A one-dimensional cluster A₃B₂ with contact forces

The real line holds three bosons A of mass 2 and two bosons B of mass 5. H = Σpᵢ²/2mᵢ + Σgᵢⱼδ(xᵢ − xⱼ) over ten pairs (ħ = 1), where g(AA) = −4, g(AB) = −2 and g(BB) = −1. Is A₃B₂ stable, and where is the bottom E of its spectrum?

Decimal bounds, including those on the margin of stability, are rounded outwards (lower ones down, upper ones up). Percentages come from the printed bounds.

A pair of reduced mass μ has the cusp exp(−κ|x|), with κ = −μg: κ(AA) = 4 × 1 = 4, κ(AB) = 2 × 10/7 = 20/7 and κ(BB) = 1 × 5/2 = 5/2. So A₂ is bound at −½ × 4 × 4 = −8, AB is bound at −½ × 20/7 × 2 = −20/7 and B₂ is bound at −½ × 5/2 × 1 = −5/4.

Hall–Post: the internal kinetic energy is the sum of the pairs' relative ones with weights (mᵢ + mⱼ)/16, and each weight divides that pair's energy. That gives E ≥ −3 × 8/(1/4) − 6 × (20/7)/(7/16) − (5/4)/(5/8) = −6722/49 ≥ −137.1837.

Barta: E is at least the least Hψ/ψ of any positive ψ. The product ψ of the ten cusps cancels every δ, and decays in each gap at the rate a = Σκ of the pairs spanning it. With vᵢ = −∂ᵢ ln ψ/mᵢ, the six orderings up to reflection have
ordering | a | v | Hψ/ψ = −Σ½mv² | probability, rounded to sum to 1
AAABB | 96/7, 136/7, 120/7, 155/14 | −48/7, −20/7, 8/7, 17/14, 31/14 | −2304/49 − 400/49 − 64/49 − 1445/392 − 4805/392 = −14197/196 | 0.2234
AABAB | 96/7, 136/7, 267/14, 155/14 | −48/7, −20/7, 1/14, 4, 31/14 | −2304/49 − 400/49 − 5/392 − 16 − 4805/392 = −16357/196 | 0.2008
AABBA | 96/7, 136/7, 267/14, 96/7 | −48/7, −20/7, 1/14, 15/14, 48/7 | −2304/49 − 400/49 − 5/392 − 1125/392 − 2304/49 = −20597/196 | 0.1621
ABAAB | 96/7, 267/14, 267/14, 155/14 | −48/7, −15/14, 0, 4, 31/14 | −2304/49 − 1125/392 − 16 − 4805/392 = −15317/196 | 0.2045
ABABA | 96/7, 267/14, 267/14, 96/7 | −48/7, −15/14, 0, 15/14, 48/7 | −2304/49 − 1125/392 − 1125/392 − 2304/49 = −19557/196 | 0.0825
BAAAB | 155/14, 267/14, 267/14, 155/14 | −31/14, −4, 0, 4, 31/14 | −4805/392 − 16 − 16 − 4805/392 = −11077/196 | 0.1267
The least value, in AABBA, proves E ≥ −20597/196 ≥ −105.0868. The probabilities go as 1/Πa, halved for ABABA and BAAAB with no separate mirror image, and averaging with their unrounded values gives E ≤ −81.3488.

The v need not be a gradient. Squaring ∂ᵢ + mᵢvᵢ proves E ≥ −max Σ½mv² whenever the separation speeds of two neighbours, before and after their exchange, add up to at least −2g: 8 for AA, 4 for AB and 2 for BB. The optimum rounds to this, with v reversed and negated in mirror images.
ordering | v | Σ½mv²
AAABB | −7.23, −3.23, 0.77, 1.44, 2.44 | 83.3667
AABAB | −6.84, −2.84, −0.11, 3.22, 2.69 | 83.3401
AABBA | −6.46, −2.46, 0.15, 1.15, 5.68 | 83.4081
ABAAB | −6.45, −1.65, −0.38, 3.62, 2.94 | 83.26655
ABABA | −6.07, −1.39, 0, 1.39, 6.07 | 83.3503
BAAAB | −3.2, −4, 0, 4, 3.2 | 83.2
In AABBA, for instance, AA has 2 × 4 = 8, AB has 2.61 + 1.39 = 4 with ABABA, BB has 2 × 1 = 2 and BA has 4.53 − 0.53 = 4 with AABAB. Hence E ≥ −83.4081.

For an upper bound, let the rate in a gap depend freely on the two groups that it separates: a = 13.2 for A–A₂B₂, 13.1 for B–A₃B, 19.4 for A₂–AB₂, 20.1 for AB–A₂B and 18.5 for B₂–A₃.
ordering | probability | v | Σ½mv² | contacts Σga
AAABB | 0.2169 | −6.6, −3.1, 0.45, 1.08, 2.62 | 73.45 | −52.8 − 77.6 − 37 − 13.1 = −180.5
AABAB | 0.1996 | −6.6, −3.1, −0.14, 3.5, 2.62 | 82.63 | −52.8 − 38.8 − 40.2 − 26.2 = −158
AABBA | 0.1981 | −6.6, −3.1, −0.14, 1.38, 6.6 | 101.5 | −52.8 − 38.8 − 20.1 − 26.4 = −138.1
ABAAB | 0.1927 | −6.6, −1.38, 0, 3.5, 2.62 | 77.73 | −26.4 − 40.2 − 80.4 − 26.2 = −173.2
ABABA | 0.0956 | −6.6, −1.38, 0, 1.38, 6.6 | 96.64 | −26.4 − 40.2 − 40.2 − 26.4 = −133.2
BAAAB | 0.0971 | −2.62, −3.5, 0, 3.5, 2.62 | 58.82 | −26.2 − 80.4 − 80.4 − 26.2 = −213.2
The unrounded entries give E ≤ −82.3836, and sums of 3, 8 and 24 such functions, with identical particles told apart and then symmetrized, give −82.5465, −82.7211 and −82.7929 (5.4 s).

Against E ≤ −82.7929, relative gaps are 66% for Hall–Post, 27% for Barta and 0.66% for the unrounded v, whose bound is −83.3391 (10 ms). Uncertified, the optimum's multipliers (and the trial state) give probability 0.235 (0.214) to AABBA, 0.203 (0.210) to AAABB and 0.198 (0.199) to AABAB, the trial state's three likeliest orderings, while ⟨δ⟩ is 6.80 (6.74) for AA, 6.54 (6.50) for AB and 6.50 (6.72) for BB.

The same bound on the fragments gives thresholds of at least −53.4300 for B + A₃B, at least −34.0976 for A + A₂B₂, −133/4 for B₂ + A₃, at least −20.8573 for AB + A₂B and at least −17.4060 for A₂ + AB₂. So A₃B₂ is stable, by at least 29.3629, or about 35% of |E|.